Ground-state bootstrap of coupled anharmonic modes

On the whole of ℝ², with ħ = 1, H = ½(p_x² + p_y²) + V and
  V = 0.25x⁴ + y⁴ + 0.5x − 0.1x³y − xy.
Bound the ground energy E₀ on both sides.

Bounds, including derived ones, are rounded outwards (lower ones down, upper ones up). Widths, growth factors and percentages come from the printed numbers, and keep two significant digits.

The partial derivatives of V are
  V_x = x³ − 0.3x²y − y + 0.5
  V_y = −0.1x³ + 4y³ − x
Stationarity, ⟨[H, O]⟩ = 0, gives
  O = xp_x: ⟨p_x²⟩ = ⟨x⁴⟩ − 0.3⟨x³y⟩ − ⟨xy⟩ + 0.5⟨x⟩
  O = yp_y: ⟨p_y²⟩ = −0.1⟨x³y⟩ + 4⟨y⁴⟩ − ⟨xy⟩
  O = p_x: ⟨x³⟩ − 0.3⟨x²y⟩ − ⟨y⟩ + 0.5 = 0
  O = p_y: −0.1⟨x³⟩ + 4⟨y³⟩ − ⟨x⟩ = 0
So E₀ = ⟨ε⟩, with ε = 0.75x⁴ − 0.3x³y + 3y⁴ − 2xy + 0.75x.

Every state has ⟨O†O⟩ ≥ 0, and the ground state also has ⟨O†[H, O]⟩ ≥ 0, as O cannot lower its energy. For O = ∂_x + W, with a polynomial W, these are ⟨P⟩ ≥ 0 and ⟨N⟩ ≥ 0, where
  P = xV_x + W² − W_x, N = ½V_xx − 2WV_x + 0.5|∇W|², and likewise in the other variables.

From below:
  O = ∂_x + 0.5 + 0.6x − 0.5y − 0.4x² + 0.1xy − 0.1y²: P₁ = 1.16x⁴ − 0.38x³y + 0.09x²y² − 0.02xy³ + 0.01y⁴ − 0.48x³ + 0.52x²y − 0.22xy² + 0.1y³ − 0.04x² − 1.5xy + 0.15y² + 1.9x − 0.6y − 0.35
  O = ∂_y + 0.1 − 0.6x + 1.3y − 0.1x² − 0.2y²: P₂ = 0.01x⁴ − 0.1x³y + 0.04x²y² + 4.04y⁴ + 0.12x³ − 0.26x²y + 0.24xy² − 0.52y³ + 0.34x² − 2.56xy + 1.65y² − 0.12x + 0.66y − 1.29
  ε − 0.5P₁ − 0.5P₂ = 0.165x⁴ − 0.06x³y − 0.065x²y² + 0.01xy³ + 0.975y⁴ + 0.18x³ − 0.13x²y − 0.01xy² + 0.21y³ − 0.15x² + 0.03xy − 0.9y² − 0.14x − 0.03y + 0.82
This equals 0.47 + vᵀGv, where the positive pivots of G's Gaussian elimination show that it is a sum of squares:
  v = (y², xy, x², y, x, 1), G = [0.975, 0.005, −0.048, 0.105, −0.0077, −0.468; 0.005, 0.031, −0.03, 0.0027, −0.0212, 0.0293; −0.048, −0.03, 0.165, −0.0438, 0.09, −0.106; 0.105, 0.0027, −0.0438, 0.036, −0.0143, −0.015; −0.0077, −0.0212, 0.09, −0.0143, 0.062, −0.07; −0.468, 0.0293, −0.106, −0.015, −0.07, 0.35], pivots ≈ 0.98, 0.031, 0.13, 0.015, 0.0084, 0.016
Hence E₀ ≥ 0.47.

From above:
  O = ∂_x + 1.6x − 0.1y: N₃ = −3.2x⁴ + 1.16x³y − 0.06x²y² + 1.5x² + 2.9xy − 0.2y² − 1.6x + 0.1y + 1.285
  O = ∂_y − 0.1x + 2.8y: N₄ = −0.02x⁴ + 0.56x³y + 0.8xy³ − 22.4y⁴ − 0.2x² + 5.6xy + 6y² + 3.925
  −ε − 0.31N₃ − 0.16N₄ + 0.27V_x + 0.09V_y = 0.2452x⁴ − 0.1492x³y + 0.0186x²y² − 0.128xy³ + 0.584y⁴ + 0.261x³ − 0.081x²y + 0.36y³ − 0.433x² + 0.205xy − 0.898y² − 0.344x − 0.301y − 0.89135
This equals −1.66 + vᵀGv:
  v = (y², xy, x², y, x, 1), G = [0.584, −0.064, −0.015, 0.18, 0.0187, −0.491; −0.064, 0.0486, −0.0746, −0.0187, −0.0341, 0.119; −0.015, −0.0746, 0.2452, −0.0064, 0.1305, −0.263; 0.18, −0.0187, −0.0064, 0.084, −0.0165, −0.1505; 0.0187, −0.0341, 0.1305, −0.0165, 0.093, −0.172; −0.491, 0.119, −0.263, −0.1505, −0.172, 0.76865], pivots ≈ 0.58, 0.042, 0.11, 0.028, 0.0018, 0.021
Hence E₀ ≤ 1.66.

Give weight 1 to x and y and weight 2 to each momentum. Both conditions, for all O up to a total weight, and stationarity, for products of two such O, form a semidefinite program in the moments. Its least and greatest ⟨H⟩ bound E₀, and its duals are checked exactly. The width between the bounds is relative to the zero-point energy, E₀ − min V ≈ 1.70.

constraints | free moments | lower | upper | width | seconds
⟨V⟩ with position moments only | 14 | −0.8102 | none | — | 0.01
weight 2, without ⟨O†[H, O]⟩ ≥ 0 | 11 | 0.54 | none | — | 0.02
weight 2 (8 operators) | 17 | 0.54 | 1.50 | 0.56 | 0.02
weight 3 (16 operators) | 35 | 0.8803 | 0.933 | 0.031 | 0.09
weight 4 (30 operators) | 52 | 0.888319 | 0.8896 | 7.5×10⁻⁴ | 0.3
weight 5 (50 operators) | 85 | 0.88837360 | 0.8883760 | 1.4×10⁻⁶ | 3
weight 6 (80 operators) | 115 | 0.88837374 | 0.88837376 | 1.2×10⁻⁸ | 12

Trial states give E₀ ≤ 0.942 (Hartree product) and E₀ ≤ 0.88837375 (44 oscillator states a variable). The bootstrap's upper bound passes the first at weight 3.

With constraints left out at weight 4, each bound's distance from the opposite end of the best interval, [0.88837374, 0.88837375], grows by the factor in brackets:

restriction | lower | upper
momenta appear in no product | 0.872 (×300) | 1.37 (×390)
⟨O†[H, O]⟩ ≥ 0 only to weight 3, stationarity kept | 0.8840 (×80) | 0.931 (×35)
⟨O†O⟩ only to weight 3 | 0.8853 (×56) | 0.907 (×15)
no O of weight 4 acts on x | 0.8842 (×76) | 0.908 (×16)
no O of weight 4 acts on y | 0.8842 (×76) | 0.917 (×23)

The same constraints bound other means. The further columns are uncertified.

mean of | certified at weight 4 | a loose optimum at weight 2, without ⟨O†[H, O]⟩ ≥ 0 | Hartree product state
x | [−0.5225, −0.5191] | −0.24 | −0.55
y | [−0.1862, −0.1841] | −0.050 | −0.20
x² | [0.7130, 0.7151] | 0.88 | 0.69
y² | [0.3335, 0.3346] | 0.50 | 0.32
xy | [0.1936, 0.1952] | 0.33 | 0.11
x⁴ | [1.1889, 1.1939] | 0.98 | 1.10
p_x² | [0.6419, 0.6441] | 0.40 | 0.67

The covariance of x and y is in [0.0963, 0.0997], so they are correlated. A Gaussian with variances 0.37 and 0.26, centred at (−0.52, −0.18), gives E₀ ≤ 0.9776, above the best upper bound by 5.2% of the zero-point energy. The harmonic approximation min V + ½Σω, with min V ≈ −0.810 and ω ≈ 1.65, 2.50, gives 1.265, which is provably too high.